Weighted clusters for the mixed-spin (1/2, 1) Heisenberg model on a bond-depleted triangular lattice, J = (−0.6, 1, 0.4)

Spins 1/2 (A sites) and 1 (B sites) sit on an infinite triangular lattice with 2/9 of its bonds removed. Its 2D cell has three sites (A, B1, B2), and B1(−1,1) is B1 shifted by (−1,1) cells. Each cell's seven bonds form three symmetry classes:
class 1, J₁ = −0.6: A–B1(−1,1), A–B2(1,0) (making three-site paths)
class 2, J₂ = 1: B1–B2 (making dimers)
class 3, J₃ = 0.4: A–B1, A–B1(0,1), A–B2, A–B2(0,1) (making one-dimensional strands)
H = Σ J Sᵢ·Sⱼ counts each bond once, with ħ = 1. Bound the ground-state energy per site, e.

Bounds are rounded outwards (lower ones down, upper ones up). Gaps and percentages come from the printed numbers.

Let c₁, c₂, c₃ be the means of ⟨S·S⟩ over each class. Then e = −0.4 c₁ + (1/3)c₂ + (8/15)c₃. Adding angular momenta shows −c₁ ≥ −1/2 on a bond, c₂ ≥ −2 on a bond and c₂ + 2c₃ ≥ −2 on a triangle (A, B1, B2). Multiplying by 0.4, 1/15 and 4/15 and summing gives e ≥ −0.8667.

Any state bounds e from above. These repeat a unit along the given cell vectors, perhaps with commuting or disjoint gates on top, so that interval arithmetic can evaluate them on the infinite lattice.
optimized unit | repeated by | e ≤
twelve unentangled spins | (4,−2) (0,1) | −0.5564
twelve spins with 28 commuting gates exp(−iθSᶻSᶻ), one a bond, in local axes | (4,−2) (0,1) | −0.7135
two 6-site clusters | (4,−2) (0,1) | −0.7542
two 6-site clusters joined by four 3-site gates | (4,−2) (0,1) | −0.7566

For Anderson's cluster bound, spread one cell's total couplings, −1.2 for c₁, 1 for c₂ and 1.6 for c₃, over the matching terms in a cluster, to make an operator W. Averaged over its symmetry copies, ⟨W⟩ = 3e in the ground state, so e ≥ λ/3 for its lowest eigenvalue λ. The weights can be tuned, and other terms added with weights that cancel over equivalent places, since neither changes that average. These are six of 45 clusters tried with tuned weights, each the best trade-off of bound and simplicity in its size range, except V, picked as a weaker contrast:
I, a triangle with two of its seven neighbours: A, B1, B2, A(−1,0), A(1,−1)
II, B1 with its four neighbours and two further sites: B1, A(1,−1), B2, A(−1,0), B2(2,−1), A, A(0,−1)
III, B1 with its four neighbours and three further sites: B1, A(1,−1), B2, A(−1,0), A, A(0,−1), B2(1,0), B2(1,−1)
IV, a triangle with five of its seven neighbours and two further sites: A, B1, B2, A(0,−1), B2(1,0), B1(−1,1), A(−1,0), A(1,−1), B1(1,0), B2(−1,1)
V, A with four of its six neighbours and six further sites: A, B1, B2, B1(0,1), B2(0,1), A(0,1), A(0,−1), A(1,0), A(−1,0), A(1,−1), A(−1,1)
VI, a triangle with five of its seven neighbours and four further sites: A, B1, B2, A(0,−1), B2(1,0), B1(−1,1), A(−1,0), A(1,−1), B1(1,0), B2(−1,1), A(2,−1), A(−2,1)

The table has certified lower bounds on e, with the number of free weights in brackets. The gap is from a row's best bound to the best trial state's energy, relative to that energy's magnitude, 0.7566.
cluster | sites | bonds by class | equal weights | tuned weights | added pair terms | added four-site terms | gap | seconds
I | 5 | 2+1+2 | −0.8135 | none free | none free | none free | 7.5% | <0.1
II | 7 | 3+1+4 | −0.8109 | −0.8066 (3) | −0.8063 (5) | −0.8063 (15) | 6.6% | 0.3
III | 8 | 4+1+6 | −0.9210 | −0.8009 (4) | −0.8009 (6) | −0.8009 (16) | 5.9% | 0.3
IV | 10 | 4+3+8 | −0.8204 | −0.7962 (5) | −0.7959 (10) | −0.7953 (36) | 5.1% | 3
V | 11 | 4+2+8 | −0.8043 | −0.8042 (1) | −0.8040 (3) | −0.8040 (11) | 6.3% | 1
VI | 12 | 6+3+8 | −0.8013 | −0.7927 (6) | −0.7904 (16) | not run | 4.5% | 16
On VI, tuned weights close 19% of the gap from −0.8013 and added pair terms 5.1%. The 10 sites of IV beat the 11 of V by 0.0087.

Number the sites of IV from 1 to 10. Each row's terms share its weight evenly.
for | terms | equal weight | mean in a ground state of that W | tuned weight
c₁ | 1–5, 1–6 | −0.6 | 0.362 | −0.374
c₁ | 2–8, 3–7 | −0.6 | 0.481 | −0.826
c₂ | 2–3 | 1/3 | −1.371 | 0.764
c₂ | 5–9, 6–10 | 2/3 | −1.885 | 0.236
c₃ | 1–2, 1–3 | 0.4 | −0.240 | 0.745
c₃ | 2–4, 3–4 | 0.4 | −0.292 | 0.449
c₃ | 5–8, 6–7 | 0.4 | −0.164 | 0.203
c₃ | 7–10, 8–9 | 0.4 | 0.092 | 0.203
Equal weights let c₃ be −0.292 on 2–4 but 0.092 on the equivalent 7–10. Tuning gives these two terms the weights 0.22 and 0.10, and both means become −0.078 in a mixture of the tuned W's lowest states. For total Sᶻ = 0, 1, 2, 3, 4, W's lowest levels are −2.3885, −2.3885, −2.3097, −2.1785, −1.9910, and no other sector goes below the least of them. With these rounded weights, interval Cholesky factorization proves W ≥ −2.3886, so e ≥ −0.7962.

That optimum still tells apart operators that the lattice makes equivalent. Added terms equalize the set below, the best of up to four tried, using one of the five further free weights.
added terms | mean beforehand | weight
S·S on 1–7, 1–8 | −0.060 | 0.082
S·S on 4–7, 4–8 | −0.083 | −0.082
The eight earlier weights are now −0.418, −0.782, 0.743, 0.257, 0.732, 0.471, 0.2, 0.197. With this rounding, W ≥ −2.3876, so e ≥ −0.7959, a gain of 0.0003.

The best lower bound is the table's entry for VI with added pair terms, whose certificate isn't printed. So −0.7904 ≤ e ≤ −0.7566, which is 0.2002 to 0.2340 below the unentangled state's −0.5564. Diagonalizing 12 sites with periods (2,−2) (1,1) gives an uncertified −0.7802.
uncertified mean | optimum of cluster VI | best trial state | difference × coefficient in e
c₁ | 0.4025 | 0.3345 | 0.0272
c₂ | −1.7352 | −1.7894 | −0.0181
c₃ | −0.0956 | −0.0495 | 0.0246
The last column adds up to 0.0337, which differs from cluster VI's gap of 0.0338 owing to rounding.

Retuning cluster IV, without added terms, at other values of J₃ gives these bounds, beside its uncertified means:
J₃ | e ≥ | c₁ | c₂ | c₃
−0.2 | −0.7836 | 0.41 | −1.85 | 0.02
0 | −0.7810 | 0.40 | −1.86 | 0.00
0.2 | −0.7851 | 0.41 | −1.84 | −0.03
0.6 | −0.8348 | 0.41 | −1.45 | −0.23
0.8 | −0.9317 | 0.30 | −1.00 | −0.45
1.2 | −1.1836 | 0.24 | −0.95 | −0.48
Used as a trial state at another J₃, the original ground state has energy e + ((4/3)c₃)(J₃ − 0.4), which can't be below that row's bound. Since e ≤ −0.7566, J₃ = 0.6 gives c₃ ≥ (−0.8348 + 0.7566)/(4/15) ≥ −0.294 and J₃ = −0.2 gives c₃ ≤ (−0.7836 + 0.7566)/(−0.8) ≤ 0.034.